Intermediate Hamiltonians for a hollow exponential well in two dimensions

In the continuum in two dimensions, H = −∇² + V(r) (ħ = 1, mass ½), with V(r) = −8r e^(−r). Bound the lowest level E with |m| = 1 and with |m| = 2, by splitting off a solvable Coulomb Hamiltonian H₀ and projecting the rest on N functions. Errors, in brackets, are relative to the binding energy.

Bounds are rounded outwards (lower ones down, upper ones up), and the Sturmians' κ and Z in the safe direction. Errors come from the printed numbers.

Write H = H₀ + W with W > 0. By Cauchy–Schwarz, W ≥ Σ|i⟩(B⁻¹)ᵢⱼ⟨j| for any N functions, where Bᵢⱼ = ⟨i|1/W|j⟩. Bazley takes H₀'s lowest eigenstates, so the levels are bounded below by those of an N×N matrix, but capped at the first level of H₀ that is left out. Ritz's upper bound uses ⟨i|W|j⟩ in place of B⁻¹. Integrals and eigenvalues are enclosed in interval arithmetic, and errors are measured from the middle of a validated node count's interval. The tables give that matrix's lowest eigenvalue, the cap, and the resulting bounds.

For |m| = 1, −1.2517673 < E < −1.2517672, and the next level is between −0.08430 and −0.08429. The base potential −4.7/r leaves W = 4.7/r − 8r e^(−r). H₀'s levels begin −2209/900, −0.8836 and −2209/4900, and its first two reduced radial functions are r^(3/2) e^(−47r/30) and (1 − 47r/75)r^(3/2) e^(−47r/50). In the first, ⟨1/W⟩ ≈ 1.702079, whose inverse 0.587517 replaces ⟨W⟩ ≈ 2.35222. For N = 2, with normalized functions, B ≈ [[1.702079, −0.6796233], [−0.6796233, 2.013569]] and B⁻¹ ≈ [[0.679029, 0.229187], [0.229187, 0.573986]].
N | matrix's lowest | cap | lower | Ritz | lower, next level
1 | −1.867 | −0.8836 | −1.87 (49%) | −0.10 (92%) | −0.884 (949%)
2 | −1.8104 | −2209/4900 | −1.82 (45%) | −0.91 (27%) | −0.451 (435%)
3 | −1.787 | −2209/8100 | −1.79 (43%) | −0.98 (22%) | −0.275 (226%)
4 | −1.776 | −0.182562 | −1.78 (42%) | −1.00 (20%) | −0.275 (226%)
6 | −1.766 | −0.0981778 | −1.77 (41%) | −1.02 (19%) | −0.275 (226%)

The deeper base −16/r, tuned for N = 6, has the levels −256/9, −10.24 and −256/49. In its lowest state, ⟨1/W⟩ ≈ 0.02527256, whose inverse 39.5686 replaces ⟨W⟩ ≈ 54.9723. For N = 2, with normalized functions, B ≈ [[0.0252726, −0.0109102], [−0.0109102, 0.0898337]] and B⁻¹ ≈ [[41.7579, 5.07145], [5.07145, 11.7476]].
N | matrix's lowest | cap | lower | Ritz | lower, next level
1 | 11.12 | −10.24 | −10.24 (718%) | 26.6 (2220%) | −10.3 (12100%)
2 | −0.372 | −256/49 | −5.23 (318%) | 0.39 (131%) | −5.23 (6100%)
3 | −1.24581 | −256/81 | −3.17 (153%) | −1.236 (1.3%) | −3.17 (3660%)
4 | −1.25279 | −256/121 | −2.12 (69%) | −1.25086 (0.072%) | −2.12 (2410%)
6 | −1.25280 | −256/225 | −1.2528 (0.083%) | −1.25089 (0.070%) | −1.14 (1250%)
The cap sets the lower bound on E at N = 1, 2, 3 and 4.

Bound Coulomb states are not complete, but the Sturmians Sₙ, which are r^(3/2) e^(−κr) times Laguerre polynomials orthonormal in the weight 1/r, are. With a base −Z/r, they make H₀ + κ² diagonal, with entries 2κ(n + 1.5) − Z for n = 0, 1, …. Projecting W on Sₙ/r then proves E ≥ −κ² if that diagonal plus B⁻¹ is positive, and no omitted entry is negative. Any Z ≥ 4.4 keeps W positive, and Z is taken about as large as the omitted entries allow. The Ritz column uses its own κ, at which −κ² is its result. For N = 1, κ = 1.146 and Z = 5.7 give the entries −2.262 and 0.03, and B⁻¹ ≈ 2.26285 lifts the first to 0.00085. For N = 2, κ = 1.1218 and Z = 7.8 give the entries −4.4346, −2.191 and 0.0526. Then B ≈ [[0.2210310, −0.03344598], [−0.03344598, 0.2057415]], and the sum [[0.203750, 0.754025], [0.754025, 2.79204]] has determinant 0.00032.
N | κ | Z | lower | Sturmian Ritz | time
1 | 1.146 | 5.7 | −1.314 (5.0%) | −1.07 (15%) | 0.1 s
2 | 1.1218 | 7.8 | −1.2585 (0.54%) | −1.179 (5.8%) | 0.3 s
3 | 1.12 | 10 | −1.2544 (0.21%) | −1.2459 (0.47%) | 0.4 s
4 | 1.11915 | 12.3 | −1.25250 (0.059%) | −1.2465 (0.42%) | 0.6 s
6 | 1.11885 | 16 | −1.251826 (0.0047%) | −1.25126 (0.041%) | 1 s
From below, four Sturmians beat the best result with six bound states.

For |m| = 2, −0.438413 < E < −0.438412. With the base −4.7/r, H₀'s levels begin −0.8836, −2209/4900 and −2209/8100, and its first two reduced radial functions are r^(5/2) e^(−47r/50) and (1 − 47r/175)r^(5/2) e^(−47r/70). In the first, ⟨1/W⟩ ≈ 2.784922, whose inverse 0.359076 replaces ⟨W⟩ ≈ 0.477642. For N = 2, with normalized functions, B ≈ [[2.78492, 0.539324], [0.539324, 2.02167]] and B⁻¹ ≈ [[0.378638, −0.101010], [−0.101010, 0.521587]].
N | matrix's lowest | cap | lower | Ritz
1 | −0.5245 | −2209/4900 | −0.525 (20%) | −0.405 (7.6%)
2 | −0.5222 | −2209/8100 | −0.523 (19%) | −0.411 (6.3%)
3 | −0.52002 | −0.182562 | −0.521 (19%) | −0.413 (5.8%)
4 | −0.5188 | −0.130710 | −0.519 (18%) | −0.413 (5.8%)
6 | −0.5177 | −0.0764360 | −0.518 (18%) | −0.413 (5.8%)

The deeper base −11/r, tuned for N = 6, has the levels −4.84, −121/49 and −121/81. In its lowest state, ⟨1/W⟩ ≈ 0.1875272, whose inverse 5.33256 replaces ⟨W⟩ ≈ 7.07864. For N = 2, with normalized functions, B ≈ [[0.1875272, −0.06770179], [−0.06770179, 0.3763944]] and B⁻¹ ≈ [[5.70289, 1.02577], [1.02577, 2.84129]].
N | matrix's lowest | cap | lower | Ritz
1 | 0.4926 | −121/49 | −2.47 (463%) | 2.24 (611%)
2 | −0.43734 | −121/81 | −1.50 (242%) | −0.4346 (0.87%)
3 | −0.438797 | −1 | −1.000 (128%) | −0.4364 (0.46%)
4 | −0.438875 | −121/169 | −0.716 (63%) | −0.4369 (0.34%)
6 | −0.438889 | −121/289 | −0.43889 (0.11%) | −0.4372 (0.28%)
The cap sets the lower bound on E at N = 1, 2, 3 and 4.

With Sturmians, the entries are 2κ(n + 2.5) − Z. For N = 1, κ = 0.71 and Z = 4.95 give the entries −1.4 and 0.02, and B⁻¹ ≈ 1.40274 lifts the first to 0.0027. For N = 2, κ = 0.681 and Z = 6.1 give the entries −2.695, −1.333 and 0.029. Then B ≈ [[0.3454412, 0.1082911], [0.1082911, 0.2899787]], and the sum [[0.583684, −1.22441], [−1.22441, 2.57278]] has determinant 0.0025.
N | κ | Z | lower | Sturmian Ritz | time
1 | 0.71 | 4.95 | −0.505 (15%) | none found | 0.1 s
2 | 0.681 | 6.1 | −0.464 (5.8%) | −0.373 (15%) | 0.3 s
3 | 0.6712 | 7.3 | −0.451 (2.9%) | −0.417 (4.9%) | 0.4 s
4 | 0.6657 | 8.6 | −0.4432 (1.1%) | −0.417 (4.9%) | 0.6 s
6 | 0.66252 | 11.2 | −0.43894 (0.12%) | −0.4328 (1.3%) | 1.0 s
From below, these Sturmians don't beat the best result with six bound states.